Sum-rule bounds on the Van Vleck susceptibility of sulfur dioxide

Sulfur dioxide, SO₂, lies in the yz plane, with z pointing from S along the bisector of its two equal bonds. It has S–O = 1.46 Å and ∠OSO = 118°. Ĥ is the Coulomb Hamiltonian of 10 electrons (22 more are frozen) in 10 orbitals: 7a₁² 2b₁² 5b₂² 1a₂² 8a₁² of Hartree–Fock (RHF) in aug-cc-pVDZ, and the 5 virtual combinations spanning their coupled response to a magnetic field along y. Its rounded integrals define a finite-basis problem, not the continuum one. Energies are in Eh, with totals counted from E(RHF) = −547.204 Eh. The Fock levels are 7a₁ −0.692 (62% on O), 2b₁ −0.660 (55% on O), 5b₂ −0.539 (100% on O), 1a₂ −0.513 (100% on O), 8a₁ −0.496 (68% on O), v₁ 0.003 (57% on S), v₂ 0.537, v₃ 0.586, v₄ 0.865 and v₅ 1.163. Percentages are uncertified weights of orbitals on sets of like atoms and, below, of vectors in excitations i → a of the RHF determinant (only the largest are listed).

ψ is the lowest of 4936 ¹A₁ states (in C₂v). An excited state n, at ω above it, has strength s = |⟨n|L_y|ψ⟩|², with the electrons' angular momentum taken about the centre of nuclear charge. Bound ξ_yy = ½Σs/ω in atomic units, from the sums m_k = Σsωᵏ, which are expectation values in ψ, and a sharp floor under ω. Bounds are rounded outwards. Widths are taken from the printed bounds; other table entries, intermediate steps and diagnostics use unrounded values.

L_y takes ψ into 4836 excited ¹B₁ states, as 62% 8a₁ → v₁, 8.3% 2b₁ → v₃ and 7.4% 1a₂ → v₂. The lowest (85% 8a₁ → v₁) has ω ≥ Δ = 0.183. Both ψ and Δ come from an untimed diagonalization, and are then verified. The sums are m₀ = 3.08893, m₁ = 1.44912, m₂ = 1.19839 and m₃ = 1.32576. Putting every ω at Δ gives Unsöld's ξ_yy ≤ ½m₀/Δ = 1.5445/0.183 ≈ 8.44. The mean is a₁ = m₁/m₀ = 0.46913, so by convexity ξ_yy ≥ 1.5445/0.46913 ≈ 3.29. With the variance b₁² = m₂/m₀ − a₁² ≈ 0.16788, the worst case is a 2×2 matrix with elements a₁, b₁ and a* that has one level at Δ. That needs a* = 0.183 + 0.16788/(0.46913 − 0.183) ≈ 0.7697, so ξ_yy ≤ 1.5445/(0.46913 − 0.16788/0.7697) ≈ 6.16. From m₃ the true element is a₂ ≈ 1.003, and 1.5445/(0.46913 − 0.16788/1.003) ≈ 5.11 is a lower bound again. In general the sums through m_2k fix k Lanczos steps, and ξ_yy = ½m₀/(a₁ − b₁²/(a₂ − b₂²/…)). As the derivatives of 1/ω alternate in sign, this is too low when cut off after a_k (Gauss), and too high when closed by the a* that puts a pole at Δ (Radau):
k | a_k | b_k | a* | ξ_yy ≥ | ≤ | width/middle
1 | 0.4691 | 0.4097 | 0.7697 | 3.29 | 6.16 | 61%
2 | 1.003 | 0.4401 | 1.012 | 5.11 | 5.89 | 14%
3 | 1.705 | 0.9414 | 1.462 | 5.50 | 5.81 | 5.5%
4 | 2.449 | 1.166 | 1.560 | 5.64 | 5.77 | 2.3%
5 | 3.003 | 1.556 | 1.863 | 5.687 | 5.749 | 1.1%
6 | 3.259 | 1.795 | 2.489 | 5.709 | 5.742 | 0.58%
7 | 3.902 | 1.907 | 2.757 | 5.722 | 5.739 | 0.30%
8 | 4.342 | 2.136 | 3.061 | 5.7296 | 5.7374 | 0.14%
9 | 4.638 | 2.225 | 3.322 | 5.7333 | 5.7370 | 0.065%

The 9 steps take 250 ms. At k = 2, Gauss puts the rounded strengths 2.388 at 0.247 and 0.701 at 1.225, and Radau 1.901 at 0.183, 0.942 at 0.769 and 0.246 at 1.533. The uncertified spectrum's main lines are 1.67 at 0.183 (85% 8a₁ → v₁), 0.403 at 0.321 (68% 7a₁ → v₁) and 0.226 at 0.667 (87% 1a₂ → v₂). Radau's pole at Δ gives 88% of its bound, and the real level 79% of ξ_yy. The upper side has 19% of the unrounded slack.

For comparison, coupled Hartree–Fock with all electrons and all of aug-cc-pVDZ gives ξ_yy = 8.35 (uncertified).